Stretching zero-point energy of 1-methylaziridine

Consider the 7 bonds to hydrogen of 1-methylaziridine (SMILES CN1CC1), leaving out all other motion: 1 and 2 are C–H (1.102 Å, a = 1.94 Å⁻¹); 3 is C–H (1.113 Å, a = 2 Å⁻¹); 4 and 5 are C–H (1.100 Å, a = 1.95 Å⁻¹); 6 and 7 are C–H (1.096 Å, a = 1.95 Å⁻¹). With Δrᵢ a bond's extension and aᵢ its Morse parameter, let xᵢ = aᵢΔrᵢ ∈ ℝ, pᵢ = −i∂/∂xᵢ and yᵢ = 1 − exp(−xᵢ). Wilson's kinetic matrix and B3LYP/def2-SVP force constants, rounded and without couplings under 0.4%, give symmetric matrices g and f. In cm⁻¹, H = p·gp + y·fy, with

p·gp = 68.2(p₁² + p₂²) + 72.5p₃² + 68.9(p₄² + p₅² + p₆² + p₇²) − 3.2p₁p₂ − 3.4(p₁p₃ + p₂p₃) − 4.4(p₄p₆ + p₅p₇),
y·fy = 35200(y₁² + y₂² + y₄² + y₅²) + 30300y₃² + 35900(y₆² + y₇²) + 410y₁y₂ + 460(y₁y₃ + y₂y₃) + 400(y₄y₆ + y₅y₇).

Bound its lowest eigenvalue E. All claims are about this model, not about experiment.

Bounds, including any figure marked "at least", are rounded outwards (lower ones down, upper ones up); within lower bounds, ε and d·η/2 are rounded up, and the bonds' energies down. The percentages below come from the printed numbers.

Uncoupled, each bond would be a Morse oscillator with energy √(gᵢᵢfᵢᵢ) − gᵢᵢ/4, in all 2·1532.350 + 1464.019 + 2·1540.106 + 2·1555.515 = 10719.961. Since |2gᵢⱼpᵢpⱼ| ≤ ε(gᵢᵢpᵢ² + gⱼⱼpⱼ²) for ε = |gᵢⱼ|/√(gᵢᵢgⱼⱼ), and likewise for f, paying for the cross terms leaves the shares (0.951, 0.951, 0.95, 0.968, 0.968, 0.968, 0.968) of the gᵢᵢ and (0.986, 0.986, 0.984, 0.994, 0.994, 0.994, 0.994) of the fᵢᵢ. So E ≥ 2·1484.13 + 1415.79 + 2·1510.93 + 2·1526.04 = 10457.99, and with one quantum in bond 3 the next level is at least 13186.26.

Completing a square with any vector field F(x) gives p·gp ≥ div F − F·g⁻¹F. Take F = N(y − η) for a matrix N with diagonal d, so that div F = Σdᵢ(1 − yᵢ), and put η = f⁻¹d/2. What remains is a quadratic form, and

E ≥ tr N − d·η/2 whenever f − Nᵀg⁻¹N ⪰ 0.

For N = diag(1522, 1522, 1455.4, 1536.4, 1536.4, 1551.9, 1551.9) that matrix has the pivots 1190, 880, 4.64, 905, 905, 2.08, 2.08, and E ≥ 10676 − 116.42. The choice N = √(gf) makes the matrix vanish. Its trace is half the sum of the harmonic frequencies 2951.9, 3082.1, 3085.6, 3085.6, 3125.8, 3173.5, 3173.5, which before their rounding is at least 10838.900. It has d = (1549.05, 1549.05, 1481.76, 1557.05, 1557.05, 1572.47, 1572.47) and η = (0.0217, 0.0217, 0.0241, 0.0220, 0.0220, 0.0218, 0.0218), whose unrounded values give d·η/2 ≤ 120.007.

From above, take the product of exp(−bᵢ(1 − mᵢ)xᵢ + bᵢyᵢ), with b = (22.72, 22.72, 20.44, 22.6, 22.6, 22.83, 22.83) and means ⟨y⟩ = m = (0.0217, 0.0217, 0.0241, 0.022, 0.022, 0.0218, 0.0218). Its energy is 5300.55 (kinetic) + 5300.48 (variances) + 120.00 (m·fm). Ritz's method multiplies it by polynomials in y. Each distance below is to the best opposite bound, 10718.910894 or 10718.910897, relative to the anharmonic correction 120.007.

method | bound | distance | time
N diagonal | ≥ 10559.58 | 133% | 30 ms
N on bonds that meet (17 entries) | ≥ 10718.893 | 0.015% | 30 ms
N full (49 entries) | ≥ 10718.893 | 0.015% | 10 ms
degree 0 (1 function) | ≤ 10721.1 | 1.8% | 50 ms
degree 2 (36 functions) | ≤ 10718.944 | 0.028% | 50 ms
degree 4 (330 functions) | ≤ 10718.910952 | 4.8×10⁻⁵% | 60 ms
degree 6 (1716 functions) | ≤ 10718.910897 | 2.5×10⁻⁶% | 100 ms

Temple's inequality, with the variance 0.003548 at degree 6 and the next level's bound 13186.26, gives E ≥ 10718.910894. That beats the full N. So 10718.910894 ≤ E ≤ 10718.910897 for 1-methylaziridine, and the uncoupled value is too high by at least 1.0.

Forcing some entries of N to zero, and maximizing its trace again, shows what the 5 kinds of pair with the largest |NᵢⱼNⱼᵢ| are worth; the loss is the fall in the lower bound. Couplings are relative to the geometric mean of the diagonal, and the correlation of the y's is the Ritz state's.

pairs | bonds | in g | in f | correlation | loss
(4,6) (5,7) | C–H, C–H | −0.032 | 0.006 | −0.019 | 81
(1,2) | C–H, C–H | −0.023 | 0.006 | −0.015 | 27
(1,3) (2,3) | C–H, C–H | −0.024 | 0.007 | −0.016 | 36
(1,4) (2,5) | C–H, C–H | 0 | 0 | −2×10⁻¹¹ | <0.3
(1,5) (2,4) | C–H, C–H | 0 | 0 | −2×10⁻¹¹ | <0.3

For other masses, recalculate the full N, and the Ritz value at degree 6 with b and m adapted to the new g. A deuteron on bond 1 makes g₁₁ = 36.75 and 10314.320 ≤ E ≤ 10314.339. A deuteron on bond 3 makes g₃₃ = 39.07 and 10332.727 ≤ E ≤ 10332.745. A deuteron on bond 4 makes g₄₄ = 37.12 and 10312.289 ≤ E ≤ 10312.307. A deuteron on bond 6 makes g₆₆ = 37.12 and 10308.189 ≤ E ≤ 10308.207. In this model deuterium therefore prefers bond 6 (C–H), by at least 4.0 cm⁻¹.

Gaps and ratios use the printed bounds unless stated. Intermediate decimals and uncertified values are each rounded from full precision. The final lower bound is from Temple's inequality.